He in a trap, lowest ¹Pᵉ state: from a local energy fitted at a few configurations to a proof

Electrons 1 and 2 move around a fixed nucleus of charge 2. Their distances from it are a and b, and from each other u, and ∇ acts on the coordinates of both. A harmonic trap of frequency 0.05 pulls both towards the nucleus. E is the lowest level with orbital angular momentum 1 and even parity whose spatial wave function is symmetric in 1 and 2. In atomic units
  H = −∇²/2 + V, with V = −2/a − 2/b + 1/u + a²/800 + b²/800.
A large variational calculation gives E ≈ −0.497999 (computed). The task is to prove a lower bound without a basis set.

Use Hylleraas's coordinates s = a + b, t = a − b and u. Let p = ab, and let c = (a² + b² − u²)/(2ab) be the cosine of the angle at the nucleus. So V = 1/u − 2s/p + s²/1600 + t²/1600, and the configurations are |t| ≤ u ≤ s. The Cartesian coordinates x₁, y₁, x₂, y₂ are measured from the nucleus. The lowest state with angular momentum 0 about the z axis is unique and has no nodes beyond those that its symmetry forces, so it is χ times a function of s, t and u that is even in t, where χ = (x₁y₂ − y₁x₂)st. As ∇²χ = 0, ∇²(χf) = χΔf, where Δf = ∇²f + 2∇χ·∇f/χ. Then
  |∇s|² = 2, |∇t|² = 2, |∇u|² = 2, ∇s·∇t = 0, ∇s·∇u = s(1 − c)/u, ∇t·∇u = t(1 + c)/u, Δs = 4/s + 4s/p, Δt = 4/t − 4t/p, Δu = 12/u.

The local energy of φ = χ exp(−S) is
  W = Hφ/φ = V + ΔS/2 − |∇S|²/2.
For any state ψ of this form, integration by parts gives ⟨ψ|H − W|ψ⟩ = ∫|∇ψ − ψ∇φ/φ|²/2 ≥ 0, so E ≥ inf W (Barta's inequality). Here S must be finite inside the region. It may have cusps, but no kink across a surface, which would add a delta function to W. It is easy to choose the coefficients that maximize the lowest W on a sample of configurations, but that proves nothing, since the optimum tends to push W down wherever it is not sampled. So minimize W numerically to find a counterexample, a simple configuration where W is lower, add it to the sample, and optimize again. The coefficients are rounded one at a time, optimizing the rest again. Rounding can lower W a little. The final bound is a round number just below inf W, and its gap to E comes from the printed numbers. Where W can diverge, the constraint is that its leading coefficient is not negative. Limits are for ε → 0⁺.

Take S = αs + βu + γ(a² + b²) + δt²/s + ηt²/(50 + u²), for which
  ∂S/∂s = α − δt²/s² + γa + γb,
  ∂S/∂t = 2δt/s + γa − γb + 2ηt/(50 + u²),
  ∂S/∂u = β − 2ηt²u/(50 + u²)²,
  ΔS = 4(α + 3δ)/s + 12β/u + 20γ + 4γa/s + 4γa/t + 4γb/s − 4γb/t + 4αs/p − 12δt²/(sp) + 12η/(50 + u²) − 8ηt²/(p(50 + u²)) − 8ηt²(1 + c)/(50 + u²)² − 28ηt²/(50 + u²)² + 16ηt²u²/(50 + u²)³.
The last two terms of S were picked by scanning about 60 simple ones, with constants sized from the variational wave function. That scan already optimized S over all configurations, and proved E ≥ −0.5148 with
  S = 0.778s − 0.056u + 0.007(a² + b²) − 0.074t²/s − 0.5t²/(50 + u²).
Here the coefficients are found again from a sample, and the known optimum's gap to E sets how finely to round, and when to stop.

Begin with a sample of typical configurations, drawn at random from the variational wave function and moved to the nearest points of a coarse grid:
  s = 11, t = 6, u = 10 (120° apart as seen from the nucleus): W ≈ −0.8372 + 1.217α + 0.6β + 14γ − 0.3786δ − 0.02221η − (α + 0.8282β + 11γ − 0.2975δ − 0.0265η)² − (0.5604β + 1.587γ + 0.2886δ + 0.00323η)² − (5.786γ + 1.052δ + 0.07715η)²
  s = 8, t = 2, u = 6 (94° apart as seen from the nucleus): W ≈ −0.8575 + 1.3167α + β + 14γ + 0.55δ + 0.049585η − (α + 0.71111β + 8γ − 0.0625δ − 0.0046151η)² − (0.70308β + 0.4425γ + 0.11062δ + 0.0057277η)² − (1.9504γ + 0.48761δ + 0.045359η)²
  s = 4, t = 1, u = 3 (94° apart as seen from the nucleus): W ≈ −1.789 + 2.633α + 2β + 14γ + 1.1δ + 0.07887η − (α + 0.7111β + 4γ − 0.0625δ − 0.001226η)² − (0.7031β + 0.2212γ + 0.1106δ + 0.006288η)² − (0.9752γ + 0.4876δ + 0.03306η)²
  s = 6.4, t = 4, u = 4.4 (43° apart as seen from the nucleus): W ≈ −1.7884 + 2.3638α + 1.3636β + 14γ − 1.4663δ − 0.12353η − (α + 0.1958β + 6.4γ − 0.39063δ − 0.0057307η)² − (0.98064β + 3.209γ + 1.0028δ + 0.06383η)² − (2.388γ + 0.74625δ + 0.068858η)²
  s = 12, t = 6, u = 8 (61° apart as seen from the nucleus): W ≈ −0.65139 + 1.0556α + 0.75β + 14γ − 0.16667δ − 0.036907η − (α + 0.38889β + 12γ − 0.25δ − 0.017236η)² − (0.92128β + 3.6181γ + 0.60302δ + 0.022644η)² − (4.7863γ + 0.79772δ + 0.083971η)²
  s = 11, t = 4, u = 10 (127° apart as seen from the nucleus): W ≈ −0.6525 + 1.02α + 0.6β + 14γ + 0.213δ + 0.01645η − (α + 0.88β + 11γ − 0.1322δ − 0.01252η)² − (0.475β + 0.6737γ + 0.1225δ + 0.002228η)² − (3.943γ + 0.7169δ + 0.05257η)²

Round 1. The best coefficients for the sample are about η = −7.2, δ = 0.6, γ = 0.011, β = −0.293 and α = 0.863, and the lowest W in it is then −0.4636. That is above the computed E, so W must be lower somewhere else.
A counterexample is s = ε + ε², t = ε, u = ε (both at the nucleus, in line on the same side of the nucleus), where
  ε²W → 4α − 12δ − 4.
With these coefficients that is −7.7, so W → −∞. Add it to the sample.

Round 2. The best coefficients for the sample are about η = −0.46, δ = −0.081, γ = 0.0062, β = −0.048 and α = 0.758, and the lowest W in it is then −0.5016.
A counterexample is s = ε, t = 0, u = ε (both at the nucleus, in line on opposite sides of the nucleus), where
  εW → 10α + 6β + 6δ − 7.
With these coefficients that is −0.19, so W → −∞. Add it to the sample.

Round 3. The best coefficients for the sample are about η = −0.42, δ = −0.075, γ = 0.0048, β = −0.048 and α = 0.775, and the lowest W in it is then −0.5018.
A counterexample is s = 3, t = 0, u = 3 (in line on opposite sides of the nucleus), where
  W ≈ −2.3277 + 3.3333α + 2β + 14γ + 2δ + 0.10169η − (α + β + 3γ)².
With these coefficients that is −0.5156. Add it to the sample.

Round 4. The best coefficients for the sample are about η = −0.4, δ = −0.073, γ = 0.0042, β = −0.047 and α = 0.782, and the lowest W in it is then −0.5020.
A counterexample is s = 8, t = 5, u = 7 (103° apart as seen from the nucleus), where
  W ≈ −1.4425 + 1.891α + 0.85714β + 14γ − 1.1731δ − 0.076453η − (α + 0.7033β + 8γ − 0.39063δ − 0.025115η)² − (0.7109β + 1.9322γ + 0.48306δ + 0.013649η)² − (4.6116γ + 1.1529δ + 0.093163η)².
With these coefficients that is −0.5180. Add it to the sample.

Round 5. The best coefficients for the sample are about η = −0.56, δ = −0.072, γ = 0.0058, β = −0.069 and α = 0.785, and the lowest W in it is then −0.5080.
A counterexample is s = 8, t = 4, u = 5 (51° apart as seen from the nucleus), where
  W ≈ −1.0833 + 1.5833α + 1.2β + 14γ − 0.25δ − 0.041837η − (α + 0.3β + 8γ − 0.25δ − 0.0085333η)² − (0.95394β + 2.7255γ + 0.68139δ + 0.045547η)² − (2.9277γ + 0.73193δ + 0.078072η)².
With these coefficients that is −0.5171. Add it to the sample.

Round 6. The best coefficients for the sample are about η = −0.58, δ = −0.073, γ = 0.0066, β = −0.061 and α = 0.781, and the lowest W in it is then −0.5083.
A counterexample is s = 9, t = 5, u = 7 (82° apart as seen from the nucleus), where
  W ≈ −1.0766 + 1.5079α + 0.85714β + 14γ − 0.52381δ − 0.048815η − (α + 0.55102β + 9γ − 0.30864δ − 0.019677η)² − (0.83449β + 2.4456γ + 0.54346δ + 0.019605η)² − (4.3611γ + 0.96913δ + 0.088103η)².
With these coefficients that is −0.5151. Add it to the sample.

Round 7. The best coefficients for the sample are about η = −0.46, δ = −0.076, γ = 0.0074, β = −0.045 and α = 0.773, and the lowest W in it is then −0.5132.
A counterexample is s = 10, t = 6, u = 9 (114° apart as seen from the nucleus), where
  W ≈ −1.0539 + 1.45α + 0.66667β + 14γ − 0.75δ − 0.046875η − (α + 0.78125β + 10γ − 0.36δ − 0.0295η)² − (0.62422β + 1.9024γ + 0.38048δ + 0.0054735η)² − (5.6904γ + 1.1381δ + 0.086877η)².
With these coefficients that is −0.5173. Add it to the sample.

Round 8. The best coefficients for the sample are about η = −0.41, δ = −0.075, γ = 0.0069, β = −0.049 and α = 0.775, and the lowest W in it is then −0.5135.
No configuration is much lower now. With S = 0.775s − 0.049u + 0.0069(a² + b²) − 0.075t²/s − 0.41t²/(50 + u²), the inequality W ≥ −0.516, with its denominators cleared, was verified rigorously for all configurations by Bernstein subdivision. That proves E ≥ −0.516, which leaves a gap of 0.018 to the computed E. This bound is worse than the −0.5148 that the scan had already proved. Without rounding, the lowest W in the sample could reach −0.5133 (computed). So no coefficients can give more than about that, and the rest of the gap needs more terms.